Raising a lower bound with batches of operators: one C=C bond and one lone pair of vinyl acetate with its H7–C1–C2–O3 dihedral at 20°

Vinyl acetate (C₄H₆O₂, SMILES C=COC(C)=O, with its heavy atoms numbered from the left), turned about its C1–C2 bond so that the dihedral H7–C1–C2–O3 is 20° (from 0°). Bond lengths in Å: C1–C2 1.32. We keep 6 electrons in 5 atom-centred combinations of RHF/6-31G* orbitals, and freeze the other 40. They are 1 = sp(C1→C2), 2 = sp(C2→C1), 3 = p(O3), 4 = p(C1), 5 = p(C2).

Let a_p and b_p remove an up and a down electron from orbital p, and E_pq = a_p†a_q + b_p†b_q. Then H = Σ h_pq E_pq + ½ Σ (pq|rs) (E_pq E_rs − δ_qr E_ps) is defined by these rounded integrals, with h_pq = h_qp and (pq|rs) = (qp|rs) = (rs|pq). Any others are set to zero. That can drop small repulsion integrals. With that and the rounding, this H is only a model of the active space. Energies are in millihartree.
h11 = −2452, h22 = −2651, h33 = −2362, h44 = −2117, h55 = −2391, h12 = −681, h13 = −3, h14 = −8, h15 = 1, h23 = 1, h24 = −3, h25 = −8, h34 = −7, h35 = −102, h45 = −123
(11|11) = 836, (11|22) = 565, (11|33) = 240, (11|44) = 615, (11|55) = 417, (22|22) = 864, (22|33) = 315, (22|44) = 414, (22|55) = 641, (33|33) = 741, (33|44) = 211, (33|55) = 329, (44|44) = 599, (44|55) = 339, (55|55) = 631
(12|12) = 17, (14|14) = 75, (15|15) = 4, (24|24) = 4, (25|25) = 82, (35|35) = 3, (45|45) = 7
(11|12) = 27, (11|34) = 10, (11|35) = −5, (11|45) = −4, (22|12) = 27, (22|34) = 4, (22|35) = −7, (22|45) = −4, (33|12) = −2, (33|14) = 3, (33|23) = −2, (33|25) = 4, (33|34) = 6, (33|35) = −5, (33|45) = −6, (44|12) = 4, (44|34) = 9, (44|35) = −3, (44|45) = −10, (55|12) = 4, (55|25) = 2, (55|34) = 2, (55|45) = −12
(12|45) = 7, (14|15) = 8, (14|23) = −2, (14|24) = 6, (14|25) = 25, (15|24) = 3, (15|25) = 6, (23|25) = −5, (24|25) = 9

E₀ is the lowest energy of this finite-basis H for 6 electrons with total spin 0. ⟨H⟩ is linear in the moments γ_pq = ⟨E_pq⟩ and Γ(pq|rs) = ⟨E_pq E_rs⟩ − δ_qr γ_ps, the spin-free one- and two-electron reduced density matrices (RDMs). As H is real, we can take the state to be real, with γ_pq = γ_qp and Γ(pq|rs) = Γ(rs|pq) = Γ(qp|sr). Minimizing ⟨H⟩ over all values of the moments that meet a chosen set of necessary conditions is a semidefinite program, and gives a lower bound (the variational 2-RDM method, or bootstrap).

Our operators are the excitations E_pq, the triplet excitations M_pq = √6 b_p†a_q, the singlet pairs S_pq = b_q a_p + b_p a_q, the triplet pairs T_pq = √6 a_q a_p, the hole pairs S† and T†, and c_p = √2 a_p and c†. The square roots only clear fractions. Averaging a state over all directions of its spin leaves γ and Γ unchanged, so we always do so, for trial states too. Then γ and Γ determine the averages of our operators' products, through ⟨a_p†a_q⟩ = γ_pq/2, ⟨a_p†b_r†b_s a_q⟩ = [2Γ(pq|rs) + Γ(ps|rq)]/6 and ⟨a_p†a_r†a_s a_q⟩ = [Γ(pq|rs) − Γ(ps|rq)]/6, and the same with a and b exchanged.

The N-representability conditions that we impose are:
- Sum rules, two for the number of electrons and one for the total spin: Σ γ_pp = 6, Σ_r Γ(pq|rr) = 5γ_pq and Σ_r Γ(pr|rq) = −γ_pq.
- The square O†O has ⟨O†O⟩ ≥ 0 for every real combination O of the operators in a chosen basis, so that their moment matrix ⟨A†B⟩ is positive semidefinite. It has a block for each type of operator, and the constant 1 counts as type E. Complete blocks give the P (S, T), Q (S†, T†) and G (E, M) conditions.

For a cubic operator O, the three-body terms cancel in the anticommutator {O†, O} = O†O + OO†, which we take as its square. So ⟨{O†, O}⟩ ≥ 0 is one more condition on the same moments (Erdahl). Cubic operators in the basis get blocks of their own, with entries ⟨{A†, B}⟩. The blocks Ec and Ma hold the products E_pq c_r (spin 1/2) and M_pq a_r (spin 3/2), and if complete they give the T2 condition. Sc and Ta hold S_pq c_r (spin 1/2) and T_pq a_r (spin 3/2), and give T1. Not all are independent, as S_pq c_r + S_qr c_p + S_rp c_q = 0.

This H is small enough to diagonalize, so we do that first. To make a trial state, we take the main kets of the exact lowest state, and optimize and round their amplitudes. This trial state, which we don't normalize, gives an upper bound. In its kets, pq creates the singlet pair a_p†b_q† + a_q†b_p†, and pp creates a_p†b_p†.
ψ = 500|12 33 45⟩ + 436|22 33 45⟩ + 427|11 33 45⟩ + 391|22 33 44⟩ + 351|12 33 44⟩ + 340|11 33 55⟩ + 312|12 33 55⟩ + 255|11 33 44⟩ + 232|22 33 55⟩ − 117|12 34 55⟩ − 107|11 34 55⟩ + 100|22 35 44⟩ − 97|22 34 55⟩ + 96|12 35 44⟩ + 74|11 35 44⟩ + 37|14 25 33⟩ − 23|11 22 33⟩ − 18|33 44 55⟩ + 15|12 44 55⟩ + 14|22 44 55⟩ + 12|11 44 55⟩ − 6|14 23 55⟩ − 4|11 22 35⟩ + 4|14 33 55⟩ − 4|15 33 44⟩ + 4|24 33 55⟩ − 4|25 33 44⟩ + 2|11 22 34⟩
Its energy is U ≈ −9916.771, and its correlation energy, counted from the determinant of its most occupied natural orbitals, is 48. The orbitals hold 0.98, 1.02, 1.94, 1.06 and 1.00 electrons. By the gap we mean U minus the lower bound, and by a gain or loss a rise or fall of the lower bound. We also use E₀ to judge our progress and decide when to stop.

We start with every linear and quadratic operator in the basis. The bound is then −9917.759.

For a large molecule, one solve for each operator is too slow, so here we add batches of up to 6. A candidate is an operator or small group that would give its block a negative eigenvalue at the minimizer, and its square is that of the lowest eigenvector. In each round we shortlist up to 80 candidates, by cheap estimates that use ψ. Choices are made before rounding, and ties or very near ties are broken arbitrarily. Gains, losses and computed bounds follow from the rounded gaps, so a very small gain or loss shows as zero. Moments, matrix entries, weights and other diagnostics are each rounded from unrounded values, so they can disagree in the last digits, or show as zero when small. Numbers are computed in floating point unless they are called proved. Proved bounds are rounded outwards, and the windows between them come from the printed numbers, as do percentages. By the minimizer we mean the optimal moments, taken near their analytic centre if they aren't unique.

If a square averages to −v at the minimizer, forcing it up to zero should raise the bound by about kv²/2, where k is its stiffness. A new operator often gains more than that, since it allows other squares too. One extra solve gives the stiffness of every square: 1/k = gᵀ(∇²Φ)⁻¹g, where g is the gradient of that average with respect to the independent moments, and Φ = −μ Σ log det is the interior-point solver's barrier, summed over the blocks and scalar inequalities, at the central path's point with μ = gap/200.

Candidates can overlap, if they push the minimizer the same way. With C_ij = g_iᵀ(∇²Φ)⁻¹g_j, the overlap of two is C_ij/√(C_ii C_jj), and a batch's joint estimate is the maximum of w·v − wᵀCw/2 over weights w ≥ 0. We fill batches in several ways: by violation per operator, by estimate per operator, by whatever adds most to the joint estimate per operator, and by estimate within each of the two most promising blocks, if that gives a full batch that is new. To offset the factors √6, we divide the violations in blocks Ma and Ta by 1.5 before comparing them. We then solve again for each batch and keep the best. The gains of single candidates and pairs are shown only for comparison, and the pairs are mostly those with the lowest and highest overlaps.

The dual solution is a certificate: it writes ⟨H⟩ as the bound plus nonnegative terms, such as weighted squares. A term's slack is its value in ψ, so the slacks add up to the gap and show where the bound, or ψ, falls short. In a tight certificate, an operator's square can therefore have a large weight only if the operator nearly annihilates ψ. A certificate's split into squares isn't unique, so squares that we quote in different places can come from different splits.

Round 1. The gap is 0.988.
Terms with most slack, taking at most one from each block: the square of E11 + 0.87 E44 − 0.8 E55 − 0.78 + … with weight 108 has 0.33; the square of T12† + 0.86 T45† + 0.15 T34† + 0.05 T35† + … with weight 105 has 0.12.
The candidates in any of the batches:
add | lowest eigenvector of the enlarged matrix | eigenvalue −v | eigenvector's square in ψ | k | kv²/2 | gain
M22a5, M41a2 | M41a2 − 0.019 M22a5 | −0.00054 | 0.00090 | 160000 | 0.023 | 0.024
M32a4, M41a4, M51a4, M52a4 | 0.8 M52a4 + 0.6 M41a4 − 0.2 M32a4 − 0.1 M51a4 | −0.0018 | 0.0011 | 9000 | 0.015 | 0.050
S11c2, S44c2 | S11c2 + 0.022 S44c2 | −0.00063 | 0.0014 | 120000 | 0.024 | 0.021
S22c1, S24c5 | S22c1 − 0.03 S24c5 | −0.00057 | 0.0014 | 140000 | 0.023 | 0.020
S22c1, S45c1, S55c1 | S22c1 + 0.02 S55c1 + 0.009 S45c1 | −0.00072 | 0.0016 | 120000 | 0.031 | 0.026
Some pairs of them:
one | other | overlap | gain from both
M22a5, M41a2 | M32a4, M41a4, M51a4, M52a4 | −0.04 | 0.099
M22a5, M41a2 | S11c2, S44c2 | 0.78 | 0.025
S11c2, S44c2 | S22c1, S24c5 | 0.60 | 0.037
The batches:
filled by | candidates | sum of estimates | joint estimate | gain
most violated | S11c2, S44c2; M32a4, M41a4, M51a4, M52a4 | 0.039 | 0.035 | 0.076
highest estimates | S11c2, S44c2; M22a5, M41a2; S22c1, S24c5 | 0.070 | 0.029 | 0.038
best joint estimate | S11c2, S44c2; S22c1, S45c1, S55c1 | 0.055 | 0.034 | 0.043
We keep M32a4, M41a4, M51a4, M52a4, S11c2 and S44c2. To see why M52a4 and M41a4 go together, note that M52a4|22 33 44⟩ = −M41a4|12 33 45⟩. These kets have amplitudes 391 and 500 in ψ, so they cancel in M52a4 + 0.78 M41a4. Its square averages to 0.094 in ψ, against 1.2 for M52a4 alone. The new certificate has M41a4 in the square of M52a4 + 0.76 M41a4 − 0.27 M32a4 − 0.13 M51a4, with weight 40, and its cross terms with M41a4 supply 7.8 of the coefficient 16 of Γ(14|51) in ⟨H⟩.

Round 2. The gap is 0.912.
Slack in each block or other part of the certificate, leaving out any that rounds to zero: E 0.56, M 0.05, S 0.02, S† 0.02, T† 0.11, Ma 0.07, Sc 0.08.
The candidates in any of the batches:
add | eigenvector | −v | in ψ | k | kv²/2 | gain
M11a2 | 0.8 M52a4 + 0.6 M41a4 − 0.2 M32a4 − 0.2 M11a2 + … | −0.00015 | 0.00094 | 160000 | 0.002 | 0.005
M12a4, M21a4, M41a2 | M41a2 + 0.2 M21a4 + 0.2 M12a4 + … | −0.0013 | 0.00009 | 43000 | 0.036 | 0.066
M21a2 | 0.7 M52a4 + 0.5 M41a4 + 0.5 M21a2 − 0.2 M32a4 + … | −0.0010 | 0.00030 | 120000 | 0.060 | 0.059
M31a5 | 0.8 M52a4 + 0.6 M41a4 − 0.2 M32a4 + 0.04 M31a5 + … | −0.00013 | 0.00095 | 620000 | 0.005 | 0.007
M41a5, M42a4, M42a5 | 0.8 M52a4 + 0.5 M41a4 + 0.2 M42a4 − 0.2 M41a5 + … | −0.0026 | 0.00067 | 15000 | 0.051 | 0.174
M42a5 | 0.8 M52a4 + 0.6 M41a4 − 0.2 M32a4 + 0.07 M42a5 + … | −0.00050 | 0.0011 | 200000 | 0.025 | 0.028
S11c5 | S11c2 − 0.008 S11c5 + … | −0.00011 | 0.0014 | 280000 | 0.002 | 0.005
S22c1, S55c1 | 0.8 S22c1 + 0.6 S11c2 + 0.022 S55c1 + … | −0.00070 | 0.0011 | 39000 | 0.010 | 0.016
S34c2, S45c1, S45c2, S55c2 | 0.7 S44c2 + 0.5 S11c2 − 0.5 S45c1 + 0.2 S34c2 + … | −0.0022 | 0.0010 | 12000 | 0.029 | 0.086
S35c2, S55c2 | S11c2 + 0.09 S44c2 − 0.08 S55c2 + 0.04 S35c2 | −0.00072 | 0.00087 | 40000 | 0.010 | 0.020
Some pairs of them:
one | other | overlap | gain from both
M11a2 | S35c2, S55c2 | −0.04 | 0.025
M21a2 | M41a5, M42a4, M42a5 | −0.57 | 0.188
M31a5 | M42a5 | 0.51 | 0.031
M41a5, M42a4, M42a5 | S34c2, S45c1, S45c2, S55c2 | 0.46 | 0.189
The batches:
filled by | candidates | sum of estimates | joint estimate | gain
most violated | M21a2; M41a5, M42a4, M42a5; S35c2, S55c2 | 0.121 | 0.25 | 0.210
highest estimates | M21a2; M42a5; M12a4, M21a4, M41a2; M31a5 | 0.126 | 0.10 | 0.118
best joint estimate | M21a2; M41a5, M42a4, M42a5; M11a2; S11c5 | 0.115 | 0.26 | 0.297
block Sc only | S34c2, S45c1, S45c2, S55c2; S22c1, S55c1 | 0.039 | 0.038 | 0.110
We keep M11a2, M21a2, M41a5, M42a4, M42a5 and S11c5. The new certificate has M42a4 in the square of M21a2 − 0.47 M11a2 − 0.36 M42a4 − 0.31 M52a4 + …, with weight 79, and its cross terms with M42a4 supply 53 of the coefficient 75 of Γ(14|41) in ⟨H⟩.

Round 3. The gap is 0.615.
The candidates in any of the batches:
add | eigenvector | −v | in ψ | k | kv²/2 | gain
M12a4, M21a4, M41a2 | M41a2 + 0.2 M21a4 + 0.2 M12a4 − 0.04 M11a2 + … | −0.0019 | 0.00008 | 31000 | 0.056 | 0.131
M21a5 | 0.6 M52a4 − 0.5 M11a2 − 0.4 M21a2 + 0.014 M21a5 + … | −0.00028 | 0.00030 | 310000 | 0.012 | 0.017
M31a4 | 0.6 M11a2 − 0.6 M21a2 − 0.3 M41a4 − 0.1 M31a4 + … | −0.00036 | 0.000093 | 360000 | 0.023 | 0.035
M32a3 | 0.7 M21a2 − 0.6 M11a2 − 0.2 M51a4 + 0.2 M32a3 + … | −0.00036 | 0.00014 | 260000 | 0.017 | 0.030
M41a3 | 0.6 M41a5 + 0.5 M11a2 − 0.4 M21a2 − 0.2 M41a3 + … | −0.00090 | 0.00018 | 56000 | 0.023 | 0.035
M42a3 | 0.7 M21a2 − 0.4 M41a5 − 0.3 M11a2 + 0.2 M42a3 + … | −0.00067 | 0.00034 | 64000 | 0.014 | 0.027
S12c5 | S11c2 + 0.03 S44c2 + 0.008 S12c5 + … | −0.00014 | 0.0013 | 390000 | 0.004 | 0.006
S22c1, S35c1, S44c1, S55c1 | S22c1 − 0.2 S44c1 + 0.2 S55c1 − 0.07 S35c1 + … | −0.0019 | 0.00047 | 13000 | 0.023 | 0.052
S25c1 | S11c2 + 0.03 S44c2 − 0.017 S25c1 + … | −0.00014 | 0.0013 | 380000 | 0.004 | 0.006
Some pairs of them:
one | other | overlap | gain from both
M12a4, M21a4, M41a2 | M42a3 | 0.20 | 0.148
M21a5 | M41a3 | −0.22 | 0.056
M41a3 | M42a3 | 0.90 | 0.047
S12c5 | S25c1 | 0.99 | 0.006
The batches:
filled by | candidates | sum of estimates | joint estimate | gain
most violated | M41a3; S22c1, S35c1, S44c1, S55c1; M42a3 | 0.060 | 0.052 | 0.123
highest estimates | M31a4; M41a3; M12a4, M21a4, M41a2; M32a3 | 0.119 | 0.095 | 0.182
best joint estimate | M31a4; M12a4, M21a4, M41a2; M21a5; M41a3 | 0.114 | 0.12 | 0.187
block Sc only | S22c1, S35c1, S44c1, S55c1; S25c1; S12c5 | 0.031 | 0.029 | 0.073
We keep M12a4, M21a4, M21a5, M31a4, M41a2 and M41a3.

Round 4. The gap is 0.428.
Terms with most slack: the square of E11 + 0.68 E21 − 0.65 E12 − 0.62 + … with weight 278 has 0.17; the square of M51 − 0.93 M52 − 0.83 M42 + 0.75 M15 + … with weight 11 has 0.06.
The candidates in any of the batches:
add | eigenvector | −v | in ψ | k | kv²/2 | gain
M12a5, M51a2 | M51a2 − 0.2 M12a5 − 0.2 M21a5 + 0.07 M52a4 + … | −0.0019 | 0.00025 | 33000 | 0.060 | 0.079
M22a3, M22a5 | 0.8 M41a2 − 0.4 M12a4 − 0.3 M21a4 − 0.2 M22a5 + … | −0.0010 | 0.00013 | 44000 | 0.022 | 0.040
M22a5 | M41a2 − 0.2 M21a2 + 0.2 M52a4 − 0.04 M22a5 + … | −0.00018 | 0.00029 | 450000 | 0.007 | 0.016
M23a4, M24a5 | 0.8 M21a2 + 0.6 M24a5 + 0.2 M23a4 − 0.1 M42a5 + … | −0.00052 | 0.00030 | 140000 | 0.019 | 0.028
M51a5 | 0.6 M11a2 + 0.4 M52a4 + 0.3 M42a4 + 0.09 M51a5 + … | −0.000069 | 0.000054 | 980000 | 0.002 | 0.004
M52a5 | 0.7 M52a4 − 0.5 M21a2 + 0.3 M41a4 + 0.1 M52a5 + … | −0.00013 | 0.000058 | 800000 | 0.007 | 0.012
S35c2, S45c1, S55c2 | S11c2 − 0.2 S55c2 + 0.1 S45c1 + 0.05 S35c2 + … | −0.0020 | 0.00042 | 31000 | 0.062 | 0.072
Some pairs of them:
one | other | overlap | gain from both
M12a5, M51a2 | S35c2, S45c1, S55c2 | 0.68 | 0.085
M22a3, M22a5 | M23a4, M24a5 | 0.51 | 0.046
M22a5 | M51a5 | −0.04 | 0.021
M23a4, M24a5 | M52a5 | −0.14 | 0.043
The batches:
filled by | candidates | sum of estimates | joint estimate | gain
most violated | S35c2, S45c1, S55c2; M12a5, M51a2; M22a5 | 0.129 | 0.077 | 0.092
highest estimates | M12a5, M51a2; S35c2, S45c1, S55c2; M22a5 | 0.129 | 0.077 | 0.092
best joint estimate | M12a5, M51a2; M22a3, M22a5; M52a5; M51a5 | 0.091 | 0.093 | 0.130
block Ma only | M12a5, M51a2; M22a3, M22a5; M23a4, M24a5 | 0.101 | 0.085 | 0.115
We keep M12a5, M22a3, M22a5, M51a2, M51a5 and M52a5. Note that M42a4|12 33 45⟩ = −M52a5|12 33 45⟩ and M42a4|14 25 33⟩ = M52a5|12 33 45⟩. In ψ, |12 33 45⟩ and |14 25 33⟩ have amplitudes 500 and 37, so they cancel in M42a4 + 0.93 M52a5. Its square averages to 0.17 in ψ, against 1.9 for M42a4 alone. The new certificate has M52a5 in the square of M52a4 − 0.69 M21a2 + 0.54 M41a4 + 0.47 M42a4 − 0.22 M41a5 + 0.21 M52a5 + …, with weight 66, and its cross terms with M52a5 supply 13 of the coefficient 14 of Γ(12|54) in ⟨H⟩.

Round 5. The gap is 0.298.
Terms with most slack: the square of E11 + 0.77 E21 − 0.73 E12 − 0.73 E22 + … with weight 231 has 0.15; the square of S14† + 0.94 S25† + 0.88 S24† + 0.82 S15† + … with weight 115 has 0.06.
The candidates in any of the batches:
add | eigenvector | −v | in ψ | k | kv²/2 | gain
M11a4 | 0.9 M51a2 + 0.4 M41a2 + 0.2 M21a5 + 0.1 M11a4 + … | −0.00037 | 0.00014 | 42000 | 0.003 | 0.008
M11a5 | 0.8 M41a2 − 0.5 M11a5 − 0.4 M22a5 + 0.1 M12a4 + … | −0.00033 | 0.00010 | 220000 | 0.012 | 0.011
M22a4 | 0.8 M51a2 + 0.5 M41a2 + 0.2 M21a5 − 0.1 M22a4 + … | −0.00026 | 0.00012 | 55000 | 0.002 | 0.007
M23a4, M24a5 | 0.6 M24a5 + 0.5 M21a2 − 0.4 M52a4 − 0.3 M41a4 + … | −0.00064 | 0.00026 | 27000 | 0.006 | 0.010
M31a2 | 0.9 M51a2 − 0.3 M41a2 − 0.3 M31a2 − 0.1 M12a5 + … | −0.00024 | 0.00010 | 150000 | 0.004 | 0.009
M31a5 | 0.6 M21a2 − 0.4 M52a4 + 0.4 M11a2 − 0.1 M31a5 + … | −0.00018 | 0.000037 | 520000 | 0.008 | 0.010
M42a3 | 0.5 M21a2 − 0.5 M41a5 − 0.4 M52a4 + 0.1 M42a3 + … | −0.00014 | 0.000050 | 460000 | 0.005 | 0.007
M43a4, M44a5 | 0.7 M41a2 + 0.7 M44a5 + 0.2 M43a4 − 0.09 M51a2 + … | −0.00054 | 0.000084 | 130000 | 0.019 | 0.012
M51a3 | 0.6 M21a2 − 0.4 M52a5 − 0.3 M41a5 + 0.1 M51a3 + … | −0.00021 | 0.000093 | 220000 | 0.005 | 0.008
Some pairs of them:
one | other | overlap | gain from both
M11a4 | M22a4 | 0.98 | 0.017
M11a5 | M43a4, M44a5 | 0.78 | 0.013
M22a4 | M23a4, M24a5 | 0.52 | 0.016
M22a4 | M51a3 | −0.27 | 0.014
The batches:
filled by | candidates | sum of estimates | joint estimate | gain
most violated | M11a4; M11a5; M23a4, M24a5; M43a4, M44a5 | 0.040 | 0.021 | 0.020
highest estimates | M11a5; M43a4, M44a5; M31a5; M51a3; M42a3 | 0.049 | 0.024 | 0.022
best joint estimate | M11a5; M31a2; M31a5; M22a4; M43a4, M44a5 | 0.045 | 0.034 | 0.036
We keep M11a5, M22a4, M31a2, M31a5, M43a4 and M44a5.

With 30 operators added, the bound is −9917.033 and the gap is 0.262. We stop here, because none of the batches that we try next would close even a twentieth of the gap.

Gains from completing one block: Ec → 0.243; Ma → 0.031; Sc → 0.021; Ta → 0.000.
Completing every cubic block would leave a gap of 0.019.

Call an orbital full if it holds over 1.5 electrons in ψ, empty if under 0.5, and otherwise half-full. This is what the bound loses when a whole class of operators is taken out of the basis, leaving aside the constant and any linear operators:
block | takes electrons from | puts them into | operators | loss
Ma | half-full, half-full | half-full | 20 | 0.702
Ma | full, half-full | half-full | 3 | 0.004
Ma | half-full, half-full | full | 4 | 0.054
Sc | half-full, half-full, half-full | – | 3 | 0.000

The sum-of-squares certificate for the conditions that we chose, rounded to rational numbers and verified in exact arithmetic, proves E₀ ≥ −9917.033. These are some of its main squares:
weight | operator | slack
206 | E11 − 0.82 E22 + 0.81 E21 − 0.77 E12 + … | 0.140
89 | S12† + 0.57 S22† + 0.54 S11† + 0.22 S45† + … | 0.007
132 | M21a2 − 0.41 M42a4 − 0.29 M52a4 − 0.27 M42a5 + … | 0.008
94 | M11a2 − 0.5 M52a4 − 0.26 M52a5 + 0.25 M51a4 + … | 0.004
23 | M52a4 + 0.65 M41a4 + 0.28 M42a4 + 0.22 M52a5 + … | 0.001
21 | M41a5 − 0.43 M42a4 + 0.34 M52a5 − 0.26 M51a5 + … | 0.001
The operator E11 − E12 takes an electron from the antibonding combination of sp(C1→C2) and sp(C2→C1), φ1 − φ2 (where φ_p is orbital p), which holds only 0.013 electrons. So its square averages to only 0.037 in ψ, against 1.4 for E11 alone.
The operator S12† + S11† puts an electron into the bonding combination of sp(C2→C1) and sp(C1→C2), φ2 + φ1, which already holds 1.99 electrons. So its square averages to only 0.020 in ψ, against 1.1 for S12† alone.
Note that (M41a5)†|22 33 44⟩ = (M42a4)†|12 33 45⟩. These kets have amplitudes 391 and 500 in ψ, so they cancel in the adjoint of M41a5 − 0.78 M42a4. Its square averages to 0.093 in ψ, against 1.2 for M41a5 alone.

With the trial state, we have proved −9917.033 ≤ E₀ ≤ −9916.770, a window of 0.263, or 0.55% of ψ's correlation energy. Our earlier diagonalization gave E₀ ≈ −9916.787, so the lower bound is off by 0.246 and the upper by 0.017.